The order of the low levels of He₂H³⁺ (equilateral triangle, R = 0.8 bohr)

Two electrons move in the continuum around fixed nuclei: He(1), He(2) and H form an equilateral triangle of side R, where R = 0.8. In atomic units Ĥ = h₁ + h₂ + 1/r₁₂, with h = −∇²/2 − 2/r_He(1) − 2/r_He(2) − 1/r_H. Energies omit the nuclear repulsion, 2·2/0.8 + 4/0.8 = 10. The point group is C2v, with He(1) at (0, 0.40, −0.14), He(2) at (0, −0.40, −0.14) and H at (0, 0, 0.55). Levels are numbered 1¹A₁, 2¹A₁, … in each sector. How much of their order can be proved?

Bounds are rounded outwards (lower ones down, upper ones up). Gaps come from the printed numbers.

The states of h below −0.6 are counted by the eigenvalues above 1 of its Birman–Schwinger kernel. Expanding that in 1950 Sturmians, with a bound on the rest, shows that eigenvalue number 31 is at most 0.934, so there are only 30: 13×a₁ + 7×b₂ + 7×b₁ + 3×a₂. Gaussian orbitals |i⟩ approximate those, and 3×b₁ + 4×a₁ + 2×b₂ + a₂ more allow for correlation. Bounds on their residuals prove h ≥ Σ eᵢ|i⟩⟨i| − 0.6(1 − P), where P projects on all 40. These are the main ones used below, with their radius about the centre of charge, their mean inverse distance from each kind of centre (which shows where they sit) and their e:

orbital | √⟨r²⟩ | ⟨1/r_He(1)⟩ | ⟨1/r_H⟩ | e
1a₁ | 0.667 | 1.93 | 1.47 | −6.226
1b₂ | 1.01 | 1.55 | 1.02 | −3.514
2a₁ | 1.19 | 1.02 | 1.40 | −2.957
1b₁ | 1.33 | 0.92 | 0.87 | −2.597
3a₁ | 1.9 | 0.75 | 0.66 | −2.148
2b₂ | 2.4 | 0.62 | 0.55 | −1.489

Without repulsion a configuration has its bare energy, the sum of its e. A state with an electron outside P is only known to lie above −6.226 − 0.6 = −6.826, a ceiling on every bound from these orbitals. Bazley's projection restores part of the repulsion: by Cauchy–Schwarz, 1/r₁₂ is at least the operator that is (Q r₁₂ Q)⁻¹ on a set Q of configurations and 0 elsewhere, so that replacement lowers every level. Here Q holds all 1600 products, and the true Ĥ in the same space gives upper bounds (18 s). Each gap is relative to the level's distance below the one-electron ion at −6.225.

level | leading configuration (uncertified) | its bare energy | lower | upper | gap
1¹A₁ | (1a₁)² 98% | −6.226 − 6.226 = −12.452 | −11.095 | −11.013 | 1.7%
1³B₂ | 1a₁ 1b₂ 99% | −6.226 − 3.514 = −9.740 | −8.864 | −8.845 | 0.73%
1¹B₂ | 1a₁ 1b₂ 94% | −6.226 − 3.514 = −9.740 | −8.511 | −8.420 | 4.1%
1³A₁ | 1a₁ 2a₁ 98% | −6.226 − 2.957 = −9.183 | −8.374 | −8.358 | 0.75%
2¹A₁ | 1a₁ 2a₁ 94% | −6.226 − 2.957 = −9.183 | −8.192 | −8.139 | 2.8%
1³B₁ | 1a₁ 1b₁ 97% | −6.226 − 2.597 = −8.823 | −8.064 | −8.051 | 0.71%
1¹B₁ | 1a₁ 1b₁ 94% | −6.226 − 2.597 = −8.823 | −7.946 | −7.914 | 1.9%
2³A₁ | 1a₁ 3a₁ 97% | −6.226 − 2.148 = −8.374 | −7.788 | −7.779 | 0.58%
3¹A₁ | 1a₁ 3a₁ 93% | −6.226 − 2.148 = −8.374 | −7.713 | −7.682 | 2.1%
2³B₂ | 1a₁ 2b₂ 86% | −6.226 − 1.489 = −7.715 | −7.250 | −7.234 | 1.6%

The same calculation puts every other level at −7.210 or above, so exactly 5·1 + 5·3 = 20 states lie lower, counting each level's spin and spatial degeneracy. The proved order is 1¹A₁ < 1³B₂ < 1¹B₂ < 1³A₁ < 2¹A₁ < 1³B₁ < 1¹B₁ < 2³A₁ < 3¹A₁ < 2³B₂.

Separate Temple–Lehmann bounds with correlated Gaussians narrow 1¹A₁ to [−11.01965065, −11.01964548], 1³B₂ to [−8.8477932, −8.8477632] and 1¹B₂ to [−8.4320018, −8.4319338].

Where one configuration makes up at least half of both a triplet and a singlet of the same symmetry, the best of these enclosures test Hund's rule. The means are those of the pure configuration in each spin:

configuration | levels | ⟨r₁₂⟩ | ⟨1/r₁₂⟩ | singlet − triplet | lower level
1a₁ 1b₂ | 1³B₂, 1¹B₂ | 1.26, 0.936 | 0.920, 1.46 | [0.4157614, 0.4158594] | triplet
1a₁ 2a₁ | 1³A₁, 2¹A₁ | 1.37, 1.15 | 0.855, 1.15 | [0.166, 0.235] | triplet
1a₁ 1b₁ | 1³B₁, 1¹B₁ | 1.46, 1.29 | 0.807, 1.01 | [0.105, 0.150] | triplet
1a₁ 3a₁ | 2³A₁, 3¹A₁ | 1.86, 1.82 | 0.623, 0.757 | [0.066, 0.106] | triplet